Sturmian bounds for He₆H₂¹³⁺ as a piece of the triangular lattice

Nuclei 1–8, of charges 2, 2, 1, 2, 2, 1, 2, 2, are fixed in the xy plane at (0,0), (0,2), (1,1), (2,0), (2,2), (3,1), (4,0) and (4,2), with x in units of 0.3 and y in units of 0.3√3. An electron in ℝ³, at distances r₁, …, r₈ from them, has H = −½Δ − 2/r₁ − 2/r₂ − 1/r₃ − 2/r₄ − 2/r₅ − 1/r₆ − 2/r₇ − 2/r₈ in atomic units. We enclose its ground energy E.

Bounds are rounded outwards (lower ones down, upper ones up), and the ratios Mv/v up for E's lower bound and down for its upper one. Gaps and percentages of −E come from the printed bounds.

The point group D₂h makes the sites within {1,2,7,8}, {3,6} and {4,5} equivalent. The table gives the distances Rᵢⱼ, the potential of the other charges Zⱼ, and ⟨H⟩ (rounded up) in each nucleus's own 1s orbital. Distances, overlaps and matrices are shown rounded, but used unrounded.
site | to 1 | to 2 | to 3 | to 4 | to 5 | to 6 | to 7 | to 8 | Σ Zⱼ/Rᵢⱼ | 1s energy
1 | 0 | 1.04 | 0.6 | 0.6 | 1.2 | 1.04 | 1.2 | 1.59 | 12.5 | −13.2
3 | 0.6 | 0.6 | 0 | 0.6 | 0.6 | 0.6 | 1.04 | 1.04 | 18.8 | −11.1
4 | 0.6 | 1.2 | 0.6 | 0 | 1.04 | 0.6 | 0.6 | 1.2 | 15.3 | −15.0
Site 4 gives E ≤ −15.0, and merging all 14 units of charge gives E ≥ −98.

In the inner product of −½Δ + k²/2, k/rᵢ = Σₙ Pᵢₙ/n, where Pᵢₙ projects on the n² Sturmians of shell n about site i (hydrogen orbitals, all with exponent k). So H ≥ −k²/2 exactly when K = Σ ZᵢPᵢₙ/n is at most k (Birman–Schwinger). Past shell N, replacing 1/n by 1/(N+1) raises K and gives a lower bound on E, while replacing it by 0 gives an upper bound. As Σₙ Pᵢₙ = 1, either leaves a finite matrix.

For N = 1, K ≤ 7 + ½Σ ZᵢPᵢ₁, and that sum's nonzero eigenvalues are those of Mᵢⱼ = S(Rᵢⱼ)Zⱼ, with the overlap S(R) = (1+kR)e^(−kR). For a positive v, the top one lies between the least and greatest (Mv)ᵢ/vᵢ (Collatz–Wielandt). At k = 8.2, S(0.6) = 0.043, S(1.04) = 0.0019, S(1.2) = 0.00058 and the rest are under 0.0005. Here are M, with its columns summed over equivalent sites, and a v:
M | 1,2,7,8 | 3,6 | 4,5 | v | Mv/v
1 | 2.005 | 0.045 | 0.088 | 1 | 2.138
3 | 0.180 | 1.043 | 0.173 | 1 | 1.397
4 | 0.175 | 0.086 | 2.004 | 1 | 2.266
So K ≤ 7 + 2.266/2 ≤ 8.2, and E ≥ −33.62.
For the upper bound, K ≥ Σ ZᵢPᵢ₁. At k = 3.8, S(0.6) = 0.335, S(1.04) = 0.095, S(1.2) = 0.058 and S(1.59) = 0.017. Here are M, with its columns summed over equivalent sites, and a v:
M | 1,2,7,8 | 3,6 | 4,5 | v | Mv/v
1 | 2.341 | 0.431 | 0.787 | 2 | 4.168
3 | 1.723 | 1.335 | 1.342 | 3 | 3.826
4 | 1.575 | 0.671 | 2.191 | 3 | 3.911
So K reaches 3.826 ≥ 3.8, and E ≤ −7.22.

More shells, with k tuned, give these bounds in interval arithmetic. Only functions invariant under D₂h are needed, as the ground state is positive.
N | functions | tail 14/(N+1) | lower | upper | gap/(−E) | time
1 | 3 | 7 | −32.7 | −7.5 | 139% | 20 ms
2 | 10 | 14/3 | −21.1 | −11.9 | 51% | 10 ms
3 | 24 | 7/2 | −18.8 | −15.4 | 19% | 20 ms
4 | 46 | 14/5 | −18.33 | −17.32 | 5.6% | 20 ms
6 | 124 | 2 | −18.20 | −18.06 | 0.77% | 30 ms
8 | 260 | 14/9 | −18.175 | −18.126 | 0.27% | 60 ms
12 | 770 | 14/13 | −18.163 | −18.147 | 0.088% | 0.5 s
16 | 1704 | 14/17 | −18.1596 | −18.1524 | 0.040% | 3.1 s
From N = 8 to 16 the gap falls like N^−2.8. The upper bound passes site 4's −15.0 by N = 3. An uncertified Ritz calculation in 434 Gaussians gives −18.1568.

A cut only misprices the weight beyond it. Here, uncertified, are the N = 16 trial state's weights ⟨Pᵢₙ⟩ in percent, the Gaussians' ⟨1/rᵢ⟩ = −∂E/∂Zᵢ, and the same derivative of the N = 2 lower bound.
site | n=1 | 2 | 3 | 4 | 5 | n>5 | ⟨1/rᵢ⟩ | at N=2
1 | 6.0 | 18.5 | 31.8 | 26.7 | 11.4 | 5.6 | 1.30 | 2.09
3 | 26.8 | 41.8 | 24.7 | 4.6 | 1.1 | 1.0 | 2.10 | 2.33
4 | 21.5 | 31.6 | 26.9 | 13.6 | 4.3 | 2.1 | 1.86 | 2.74
So ⟨−½Δ⟩ ≈ −18.16 + 8×1.30 + 2×2.10 + 4×1.86 ≈ 3.9. Cutting only some sites from 12 shells to 2 drops the lower bound from −18.17 to −19.93 for {1,2,7,8} (9.7% of −E), −18.53 for {4,5} (2.0%) and −18.23 for {3,6} (0.33%).

Taking one nucleus away, with the others fixed, releases its repulsion less the rise in E:
removed | N | new E | repulsion lost | net energy released
1 | 8 | [−15.883, −15.841] | [24.9599, 24.9600] | [22.641, 22.691]
3 | 11 | [−16.227, −16.205] | [18.8490, 18.8491] | [16.894, 16.924]
4 | 11 | [−15.220, −15.200] | [30.5156, 30.5157] | [27.556, 27.584]
Losing nucleus 4 provably releases most among these.